Certifying the spin gap of a 12-site piece of the triangular lattice in the extended Hubbard model

The sites, with one orbital each, lie on a triangular grid:

   1
 2   3   4   5
           6   7
     8   9  10
  11  12

The 18 nearest-neighbour bonds are 1–2–…–7, 8–9–10, 11–12, 1–3, 4–6, 5–7, 6–9, 6–10, 7–10, 8–11, 8–12 and 9–12. The Hamiltonian is H = −t Σ hᵢⱼ + U Σ nᵢ↑nᵢ↓ + V Σ (nᵢ − 1)(nⱼ − 1), where hᵢⱼ = Σσ (c†ᵢσ cⱼσ + h.c.) hops along a bond. Here t = 1, U = 2 and V = 0.5 on the bonds, so energies are in units of t.

For 10 electrons in this finite lattice model, E(S) is the lowest energy with total spin S. Which spin lies lowest, and by how much?

Bounds are rounded outwards (lower ones down, upper ones up). Gaps and percentages come from the rounded numbers.

The one-electron levels are −3.3964, −2.4619, −2.0852, −0.8710, −0.1631, 0.5660, 1 (three times), 1.5478, 1.7196 and 2.1441, so 10 free electrons close a shell below a gap of 0.7291. Site by site, the frontier orbitals are (0.18, 0.18, −0.15, −0.40, 0.23, −0.14, 0.57, 0.03, −0.43, 0.003, 0.40, 0.03) at −0.1631 and (0.21, 0.21, −0.34, −0.24, 0.44, 0.03, −0.04, 0.14, 0.27, −0.45, −0.48, 0.14) at 0.5660. The table has the first four of the six possible spins.

S | multiplets | free electrons | E(S) ≤ (Lanczos vector)
0 | 169,884 | −17.96 | −15.045
1 | 283,140 | −17.23 | −14.468
2 | 141,570 | −15.36 | −13.048
3 | 30,030 | −12.27 | −10.639

The trial states suggest Δ = E(1) − E(0) ≈ 0.577, but a positive lower bound on Δ needs a lower bound on E(1) above −15.045. We minimize ⟨H⟩ over moments for which ⟨A†B⟩ is a positive semidefinite matrix, and verify the dual solution in interval arithmetic. The sector enters as ⟨A†Z⟩ = 0 for Z = Σnᵢ − 10 and the total Sᶻ − S and S⁺, which annihilate a multiplet's top state. Moments are averaged over the four permutations of the sites that preserve H. Rung 0 draws A and B from 1, cᵢσ, nᵢ, nᵢ↑nᵢ↓, cᵢ↑cᵢ↓ and the spins Sᵢ, and each later rung adds a family, all together with adjoints, spin-rotated images and i ↔ j.

rung | added | moments | seconds | E(0) ≥ | E(1) ≥ | Δ ≥ | Δ ≤
0 | – | 347 and 635 | 0.5 | −18.169 | −17.555 | −2.510 | 3.701
1 | nᵢ↓cᵢ↑ on the 12 sites | 486 and 913 | 0.7 | −16.408 | −15.836 | −0.791 | 1.940
2 | c†ᵢσ cⱼσ′ and cᵢσ cⱼσ′ on the 18 bonds | 1394 and 3309 | 15 | −15.412 | −14.824 | 0.221 | 0.944

Rung 2 is the first to prove Δ > 0, and the last bracket is 125% as wide as the expected gap. For the other spins, rung 1 without the condition on S⁺ gives E(S) ≥ −14.271 for all S ≥ 2. So the ground state is a singlet, and these bounds put every other spin at least 0.221 higher. The differences of each rung's two lower bounds, 0.572 and 0.588 from rung 1 on, are only estimates. At rung 1, a rotation-invariant mixture with only ⟨S²⟩ ≥ 2 has 486 moments and gives E(1) ≥ −16.408, a loss of 0.572. Keeping Sᶻ = 1 but dropping the condition on S⁺ gives −15.836, with no loss at these digits.

Some uncertified moments at rung 2, beside the symmetry-averaged trial states', are:

moment | S = 0, optimum | S = 0, trial | S = 1, optimum | S = 1, trial
⟨Sᶻ₁⟩ | 0.000 | 0.000 | 0.039 | 0.029
⟨Sᶻ₃⟩ | 0.000 | 0.000 | 0.062 | 0.064
⟨Sᶻ₄⟩ | 0.000 | 0.000 | 0.101 | 0.094
⟨Sᶻ₅⟩ | 0.000 | 0.000 | 0.122 | 0.127
⟨Sᶻ₆⟩ | 0.000 | 0.000 | 0.0002 | −0.009
⟨Sᶻ₇⟩ | 0.000 | 0.000 | 0.180 | 0.192
⟨Sᶻ₈⟩ | 0.000 | 0.000 | 0.009 | −0.001
⟨Sᶻ₉⟩ | 0.000 | 0.000 | 0.116 | 0.130
⟨h₁₂⟩ | 1.452 | 1.473 | 1.413 | 1.471
⟨h₁₃⟩ | 1.032 | 1.044 | 1.005 | 1.012
⟨h₃₄⟩ | 1.017 | 1.018 | 0.983 | 0.978
⟨h₄₅⟩ | 1.020 | 1.047 | 0.988 | 1.043
⟨h₄₆⟩ | 0.873 | 0.849 | 0.827 | 0.791
⟨h₅₆⟩ | 0.814 | 0.817 | 0.823 | 0.814
⟨h₅₇⟩ | 0.979 | 1.020 | 0.794 | 0.778
⟨h₆₇⟩ | 0.689 | 0.693 | 0.779 | 0.829
electrons per orbital at −0.8710 | 1.930 | 1.955 | 1.859 | 1.954
electrons per orbital at −0.1631 | 1.832 | 1.927 | 1.104 | 1.000
electrons per orbital at 0.5660 | 0.175 | 0.046 | 0.902 | 0.974
electrons per orbital at 1.0000 | 0.027 | 0.024 | 0.051 | 0.025

For other values of V the first rungs give these lower bounds on Δ.

V | E(0) ≤ | E(1) ≤ | difference | rung 1 | rung 2
0 | −14.255 | −13.774 | 0.481 | −0.082 | 0.150
0.25 | −14.624 | −14.103 | 0.521 | −0.420 | 0.188
1 | −16.097 | −15.321 | 0.776 | −1.725 | 0.348
2 | −19.791 | −17.764 | 2.027 | −3.589 | 0.771